Ground state of 6 particles with the Coulomb repulsion 1/r on a ring torus

6 identical classical particles lie on the torus (ρ − 1.25)² + z² = 1 (ρ is the distance from the z axis). Each of the 15 pairs adds v = 1/r, with r the straight-line distance. Enclose the lowest energy E₀ over all configurations.

Bounds are rounded outwards (lower ones down, upper ones up). Gaps come from the printed bounds.

The tangent in r² at r = 3.49 gives v ≥ 0.42979 − 0.011763r² (rounded outwards). All points lie in a ball of squared radius 5.0625, so Σ_pairs r² ≤ 182.25, and E₀ ≥ 4.303. A regular 6-gon at ρ = 2.25 has the distances 2.25, 3.897, 4.5. Unrounded, they give v = 0.4444444, 0.2566001, 0.2222222, so E₀ ≤ 4.87294.

The best of 600 numerical descents (point group D3d), with its particles grouped by place on the meridian, and with distances and energies from the unrounded positions:
particles | ρ | z | azimuths φ (°) | nearest r | Σv within
6 | 2.227 | −0.21 to 0.21 | 0 60 120 180 240 300 | 2.267 | 4.87211
The total, verified and rounded up, gives E₀ ≤ 4.87211.

Let K(x, x′) = Σ_m K_m(s, s′) cos m(φ − φ′), s being the place on the meridian. If each K_m is a positive semidefinite form in a few functions of s, then Σ_ij K, with i = j included, is a sum of squares. Subtracting it and sharing the one-body terms among the pairs gives E₀ ≥ 15 min [v − 2K(x, x′) + W(x) + W(x′)] with W = −K(x, x)/5. With functions adapted to the trial configuration above, a semidefinite program picks K at sampled positions, and the minimum is then bounded rigorously on small cells that cover all positions. Its dual, the relaxed optimum, is a pair distribution that no configuration need have. The table gives its (uncertified) particle count and mean z. Gaps are relative to 6a|v′(a)| = 2.64, with a = 2.27 the median nearest distance.
functions for m = 0, 1, … | relaxed optimum | lower bound | gap | seconds
3 1 | 6 at ≈0 | 4.302 | 22% | 4.0
4 2 1 | 6 at −0.01 | 4.682 | 7.2% | 4.1
5 3 2 1 1 | 6 at ≈0 | 4.87194 | 0.0064% | 4.3

A harmonic costs nothing on a thin ring where its own sum vanishes. On the trial's largest row, the unrounded angles give Σ_ij cos m(φ − φ′) = 0 for m = 1 to 4. Most of the best kernel's gap of 0.00017 is lost in passing from sampled positions to whole cells.

In all, 4.87194 ≤ E₀ ≤ 4.87211, a gap of 0.0064% against the tangent's 22%.